Ising model on the quartz net, with J₁, J₂, J₃ and J₄′

The infinite quartz net has sites (1,0,0), (0,1,1), (1,1,2), repeated with periods (2,0,0), (0,2,0) and (0,0,3), with metric R² = 2x² + 2xy + 2y² + z². Each site has a spin σ = ±1, and H = Σ J σᵢσⱼ, counting each pair once, with couplings labelled by symmetry class.

class | R² | example | pairs per site
1 | 3 | (1,0,0) to (0,1,1) | 2
2 | 6 | (1,0,0) to (1,1,2) | 2
3 | 7 | (−1,0,0) to (0,1,1) | 2
4′ | 8 | (−1,0,0) to (1,0,0), ends share no class-1 neighbours | 1

Bound the ground-state energy per site, E₀, for (J₁, J₂, J₃, J₄′) = (3, −2, −2, 1), (−6, 3, 2, −1), (8, 4, 1, 2) and (−3, 2, −1, 1).

With spatial averages C = ⟨σᵢσⱼ⟩, the energy per site is E = 2J₁C₁ + 2J₂C₂ + 2J₃C₃ + J₄′C₄′. An inequality that holds in every state of a small cluster can be averaged over all the cluster's symmetry images. That makes it a linear constraint on these moments in any configuration, periodic or not. Below, a, b, c, … are the values on a cluster's sites, in order, and brackets give the classes of their pairs. Each step adds a constraint that the last optimum violates, and minimizes E again. The steps were picked from a wider search, with the final certificate known.

For (3, −2, −2, 1), E = 6C₁ − 4C₂ − 4C₃ + C₄′. Term by term, E ≥ −15 at the moments (C₁, C₂, C₃, C₄′) = (−1, 1, 1, −1).
On the triangle a (1,0,0), b (0,1,1), c (1,−1,2) [ab in class 1; ac in 2; bc in 3], ⟨(a+b−c)²⟩ = 3 + 2C₁ − 2C₂ − 2C₃ ≥ 1, as the sum is odd, so L₁ = 1 + C₁ − C₂ − C₃ ≥ 0. It was −2 at the last optimum; now linear programming gives E ≥ −7 at (−1, 1, −1, −1).
On the triangle a (−1,0,0), b (1,0,0), c (0,1,1) [bc in 1; ac in 3; ab in 4′], (a+b+c)² ≥ 1 gives L₂ = 1 + C₁ + C₃ + C₄′ ≥ 0. It was −2, but (−1, −1, 1, −1) still reaches −7.
On (1,0,0), (0,1,1), (1,1,2) [ab, bc in 1; ac in 2], (a+b+c)² ≥ 1 gives L₃ = 1 + 2C₁ + C₂ ≥ 0. It was −2; now E ≥ −6 at (−1/2, 0, 1/2, −1).
The certificate is E + 6 = (9/2)L₁ + (1/2)L₂ + (1/2)L₃ + (1/2)(1 + C₄′), in which no term is negative. From above, a search of periodic cells suggests σ = −1 only at (3,1,−1), (3,3,−1), (1,0,0), (1,2,0), (0,1,1), (2,1,1), (1,3,2), (3,3,2), (3,0,3), (1,2,3), (0,1,4), (2,3,4), with periods (4,0,0), (0,4,0), (0,0,6) (24-site cell). Per cell 36 of 48, 24 of 48, 12 of 48 and 24 of 24 pairs are antiparallel, which matches the optimum, so E₀ = −6.
Relative to the ordering energy (a uniformly random configuration’s energy minus this one’s), 6, the gap went 150%, 17%, 17%, 0, and dropping one constraint reopens it to 150% (L₁), 17% (L₂) or 17% (L₃). For general couplings the multipliers are (J₁ − 2J₂ − J₃)/2 on L₁, (J₁ − 2J₂ + 3J₃)/2 on L₂, (J₁ + 2J₂ − J₃)/2 on L₃ and (2J₂ + 2J₄′ − J₁ − 3J₃)/2 on (1 + C₄′). Varying J₃ alone, the proof holds for −7/3 ≤ J₃ ≤ −5/3. Above −5/3 the structure is beaten by σ = −1 only where z ≡ 0 mod 2 (6-site cell), with moments (−1, 1, −1, 1).

For (−6, 3, 2, −1), E = −12C₁ + 6C₂ + 4C₃ − C₄′. With L₁ to L₃, E ≥ −23 at (1, −1, −1, 1).
On the sites of L₃, (a−b+c)² ≥ 1 gives L₄ = 1 − 2C₁ + C₂ ≥ 0. It was −2; now E ≥ −11 at (1, 1, −1, 1).
On the sites of L₂, (a−b+c)² ≥ 1 gives L₅ = 1 − C₁ + C₃ − C₄′ ≥ 0. It was −2; now E ≥ −10 at (0, −1, −1, 0).
On the sites of L₁, (a+b+c)² ≥ 1 gives L₆ = 1 + C₁ + C₂ + C₃ ≥ 0. It was −1; now E ≥ −29/3 at (1/3, −1/3, −1, −1/3).
The certificate is E + 29/3 = (17/3)L₄ + L₅ + (1/3)L₆ + (8/3)(1 + C₃). Take σ = −1 only where 2x − 2y + 3z ≡ 0, 1, 2 mod 6 (18-site cell). Per cell 12 of 36, 24 of 36, 36 of 36 and 12 of 18 pairs are antiparallel, which matches the optimum, so E₀ = −29/3.
Relative to the ordering energy, 29/3, the gap went 138%, 14%, 3.4%, 0, and dropping one constraint reopens it to 117% (L₄), 14% (L₅) or 3.4% (L₆). As C₄′ = −1/3 + (1/3)L₄ − L₅ − (1/3)L₆ + (4/3)(1 + C₃), any configuration within ε of E₀ has −1/3 − ε ≤ C₄′ ≤ −1/3 + (1/2)ε.

For (8, 4, 1, 2), E = 16C₁ + 8C₂ + 2C₃ + 2C₄′. With L₁ to L₆, E ≥ −10 at (0, −1, 0, −1).
On a (1,0,0), b (0,1,−2), c (−1,2,0), d (1,2,0), e (1,1,2) [ab, bc, de, ea in 2; cd in 4′], one of a ≠ b, b ≠ c, c ≠ d, d ≠ e, e ≠ a must fail. Their failure rates obey 4(1 + C₂)/2 + (1 + C₄′)/2 ≥ 1, or L₇ = 3 + 4C₂ + C₄′ ≥ 0. It was −2; now E ≥ −48/5 at (−1/5, −3/5, −1/5, −3/5).
On a (1,0,0), b (−1,2,0), c (1,2,0), d (0,1,1), e (0,3,1), f (1,1,2), add these lines, whose means follow the arrows:
  bd + ce + df → 3C₁
  2(af + cf) → 4C₂
  be + cd + ef → 3C₃
  bc + de → 2C₄′
  ac − ab → 0, in a further class 4, with R² = 8
Over 2⁶ states the least sum is −4, so L₈ = 4 + 3C₁ + 4C₂ + 3C₃ + 2C₄′ ≥ 0. It was −4/5; now E ≥ −19/2 at (−1/4, −1/2, 1/4, −1).
The certificate is E + 19/2 = (13/8)L₂ + 7L₃ + (1/8)L₇ + (1/8)L₈. Take σ = −1 only at (1,3,−4), (3,3,−4), (1,0,−3), (1,2,−3), (0,1,−2), (2,1,−2), (3,1,−1), (3,3,−1), (1,0,0), (1,2,0), (0,1,1), (2,3,1), (3,1,2), (3,3,2), (3,0,3), (1,2,3), (0,1,4), (2,3,4), (1,3,5), (3,3,5), (3,0,6), (1,2,6), (0,1,7), (2,1,7), with periods (4,0,0), (0,4,0), (0,0,12) (48-site cell). Per cell 60 of 96, 72 of 96, 36 of 96 and 48 of 48 pairs are antiparallel, which matches the optimum, so E₀ = −19/2.
Relative to the ordering energy, 19/2, the gap went 5.3%, 1.1%, 0, and dropping one constraint reopens it to 26% (L₂), 117% (L₃) or 1.1% (L₈). Dropping just L₇ costs nothing. The simpler choice of σ = −1 only at (1,0,0), (3,2,0), (2,1,1), (0,3,1), (1,1,2), (3,1,2), with periods (0,0,3), (4,0,0), (0,4,0) (12-site cell) has moments (−1/3, −1/3, 1/3, −1), so the certificate's nonzero terms are L₇ = 2/3 and L₈ = 2/3, and it lies (1/8)·(2/3) + (1/8)·(2/3) = 1/6 above the lower bound.

For (−3, 2, −1, 1), E = −6C₁ + 4C₂ − 2C₃ + C₄′. With L₁ to L₈, E ≥ −13/2 at (1/4, −1/2, 1, −1).
On the sites of L₁, (a−b+c)² ≥ 1 gives L₉ = 1 − C₁ + C₂ − C₃ ≥ 0. It was −3/4; now E ≥ −5 at (1, 1, 1, −1).
On the sites of L₂, (a+b−c)² ≥ 1 gives L₁₀ = 1 − C₁ − C₃ + C₄′ ≥ 0. It was −2; now E ≥ −23/5 at (1/5, −3/5, 1/5, −3/5).
On a (1,0,0), b (1,2,0), c (0,1,1), d (0,3,1), e (1,1,2) [ac, bd, ce in 1; ae, be in 2; bc, de in 3; ab in 4; cd in 4′; ad in a further class 7, with R² = 15], ⟨(a+b−c−d+e)²⟩ = 5 − 6C₁ + 4C₂ − 4C₃ + 2C₄′ + 2C₄ − 2C₇ ≥ 1, so 2 − 3C₁ + 2C₂ − 2C₃ + C₄′ + C₄ − C₇ ≥ 0. On a (−1,1,−1), b (1,−2,0), c (−1,0,0), d (1,0,0), e (0,1,1) [ac, de in 1; ae in 2; ad, ce in 3; bc, bd in 4; cd in 4′; ab, be in 7], ⟨(a+b−c−d+e)²⟩ = 5 − 4C₁ + 2C₂ − 4C₃ + 2C₄′ − 4C₄ + 4C₇ ≥ 1, so 2 − 2C₁ + C₂ − 2C₃ + C₄′ − 2C₄ + 2C₇ ≥ 0. Adding these two with weights 2 and 1 cancels C₄ and C₇ and leaves L₁₁ = 6 − 8C₁ + 5C₂ − 6C₃ + 3C₄′ ≥ 0. It was −8/5; now E ≥ −29/7 at (1/7, −5/7, 1/7, −1/7).
On a (1,1,−1), b (1,0,0), c (3,0,0), d (2,−1,1), e (0,1,1), f (2,1,1), g (3,−1,2), k (1,1,2), l (1,0,3), add:
  −(bd + be + ek + fk) − 2(ab + kl) − 3(cf + dg) → −14C₁
  4(ae + el) + 3(af + dl) + 2cg + bk → 17C₂
  −2(ac + bf + cd + dk + fg + gl) → −12C₃
  2(bc + df + gk) → 6C₄′
  bg + ck − (ad + fl) → 0, in a further class 6, with R² = 10
Over 2⁹ states the least sum is −15, so L₁₂ = 15 − 14C₁ + 17C₂ − 12C₃ + 6C₄′ ≥ 0. It was −12/7; now E ≥ −4 at (1/4, −1/2, 1/4, 0).
The certificate is E + 4 = (7/4)L₄ + (1/6)L₁₁ + (1/12)L₁₂. Take σ = −1 only at (1,1,−4), (1,3,−4), (1,0,−3), (1,2,−3), (2,1,−2), (0,3,−2), (3,1,−1), (3,3,−1), (1,0,0), (3,2,0), (0,1,1), (2,3,1), (1,1,2), (3,1,2), (3,0,3), (1,2,3), (0,3,4), (2,3,4), (1,3,5), (3,3,5), (3,0,6), (3,2,6), (0,1,7), (2,1,7), with periods (4,0,0), (0,4,0), (0,0,12) (48-site cell). Per cell 36 of 96, 72 of 96, 60 of 96 and 48 of 48 pairs are antiparallel, and the moments are (1/4, −1/2, −1/4, −1), so E₀ = −4.
Relative to the ordering energy, 4, the gap went 63%, 25%, 15%, 3.6%, 0, and dropping one constraint reopens it to 51% (L₄), 5.0% (L₁₁) or 3.6% (L₁₂). The simpler choice of σ = −1 only at (1,0,0), (3,2,0), (0,1,1), (2,3,1), (1,1,2), (1,3,2), with periods (2,0,3), (−2,0,3), (0,4,0) (12-site cell) has moments (1/3, −1/3, −1/3, −1), so the certificate's nonzero terms are L₁₁ = 2/3 and L₁₂ = 8/3, and it lies (1/6)·(2/3) + (1/12)·(8/3) = 1/3 above the lower bound.

The searches whose results were kept took 0.2 s, with candidate clusters and inequalities already listed.